The size of the ground state of a power plus a logarithm, from energies alone

In the continuum in three dimensions, H = −∇² + V(r) (ħ = 1, mass ½), with V(r) = r² + 0.2 ln r. Without its wavefunction, bound the ground state's kinetic energy ⟨T⟩, ⟨r²⟩, ⟨1/r⟩, the probability P of r < 1.2, and the polarizability α, defined by the second-order shift −½αF² under a potential Fz. Each gap is relative to the middle of its interval.

Bounds are rounded outwards (lower ones down, upper ones up), and the least transition energy Δ is rounded down. Gaps and other percentages come from the printed numbers.

Validated node counts give 3.001743 < E < 3.001744 for the ground state, and put the lowest p level above 5.069223. So every dipole transition costs at least Δ = 2.06747. The Thomas–Reiche–Kuhn sum Σ(Eₙ − E)|⟨n|z|0⟩|² = 1 then gives ⟨r²⟩ ≤ 3/Δ ≤ 1.4511 and ⟨T⟩ ≥ 3Δ/4 ≥ 1.5506 (Bertlmann–Martin).

For any f, the ground-state energy E(δ) of H + δf is concave in δ, with slope ⟨f⟩ at 0. So ⟨f⟩ lies between (E(δ) − E)/δ and (E − E(−δ))/δ, which need only lower bounds on E(±δ) and the upper bound on E. A numerical wavefunction was used to choose the size of δ, but any δ gives valid bounds.

For f = T, which changes the mass:
δ | E(δ) above | lower | E(−δ) above | upper | gap
0.1 | 3.15302 | 1.512 | 2.84242 | 1.594 | 5.3%
0.02 | 3.032604 | 1.543 | 2.970562 | 1.560 | 1.1%
0.004 | 3.007941 | 1.5492 | 2.995533 | 1.5528 | 0.23%

For f = r²:
δ | E(δ) above | lower | E(−δ) above | upper | gap
0.1 | 3.14349 | 1.417 | 2.85295 | 1.488 | 4.9%
0.02 | 3.030623 | 1.443 | 2.972583 | 1.459 | 1.1%
0.004 | 3.007542 | 1.4495 | 2.995934 | 1.4525 | 0.21%

For f = 1/r:
δ | E(δ) above | lower | E(−δ) above | upper | gap
0.2 | 3.22901 | 1.136 | 2.76807 | 1.169 | 2.9%
0.04 | 3.047697 | 1.1488 | 2.955533 | 1.1553 | 0.56%
0.008 | 3.010955 | 1.1513 | 2.992522 | 1.1528 | 0.13%

For P, f is 1 inside r = 1.2 and 0 outside:
δ | E(δ) above | lower | E(−δ) above | upper | gap
0.2 | 3.12136 | 0.598 | 2.87891 | 0.615 | 2.8%
0.04 | 3.025927 | 0.6045 | 2.977432 | 0.6078 | 0.54%
0.008 | 3.006590 | 0.60575 | 2.996891 | 0.60663 | 0.15%

From ⟨T⟩ ≤ 1.5528, Heisenberg's inequality gives ⟨r²⟩ ≥ 2.25/⟨T⟩ ≥ 1.4489, and its Coulomb version gives ⟨1/r⟩ ≤ √⟨T⟩ ≤ 1.2462. The first is exact for a Gaussian and the second for an exponential. At the uncertified true values, ⟨T⟩ ≈ 1.5509, ⟨r²⟩ ≈ 1.4509 and ⟨1/r⟩ ≈ 1.1520, these two inequalities miss by at most 0.02% and 8.1%, while the sum rule misses ⟨r²⟩ by at most 0.02% and ⟨T⟩ by at most 0.02%.

Altogether 1.4495 ≤ ⟨r²⟩ ≤ 1.4511. Since α = 2Σ|⟨n|z|0⟩|²/(Eₙ − E), Cauchy–Schwarz with the sum rule gives α ≥ ⟨r²⟩²/4.5 ≥ 0.4669 (Kirkwood), and replacing each denominator by Δ gives α ≤ 2⟨r²⟩/(3Δ) ≤ 0.4680.

The same steps for other parameters, each with its own small δ:
- V = r² + ln r has Δ = 2.3531 and 1.764 ≤ ⟨T⟩ ≤ 1.776, so 1.266 ≤ ⟨r²⟩ ≤ 1.275, which miss the uncertified 1.2731 by 0.56% and 0.15%. Concavity gives ⟨r²⟩ ≥ 1.270, so 0.358 ≤ α ≤ 0.362.
- V = r² + 4 ln r has Δ = 3.615 and 2.711 ≤ ⟨T⟩ ≤ 2.824, so 0.7967 ≤ ⟨r²⟩ ≤ 0.8299, which miss the uncertified 0.81874 by 2.7% and 1.4%. Concavity gives ⟨r²⟩ ≥ 0.8167, so 0.148 ≤ α ≤ 0.154.
- V = r² + 15 ln r has Δ = 9.4606 and 7.095 ≤ ⟨T⟩ ≤ 7.821, so 0.2876 ≤ ⟨r²⟩ ≤ 0.3172, which miss the uncertified 0.30511 by 5.7% and 4.0%. Concavity gives ⟨r²⟩ ≥ 0.3045, so 0.0206 ≤ α ≤ 0.0224.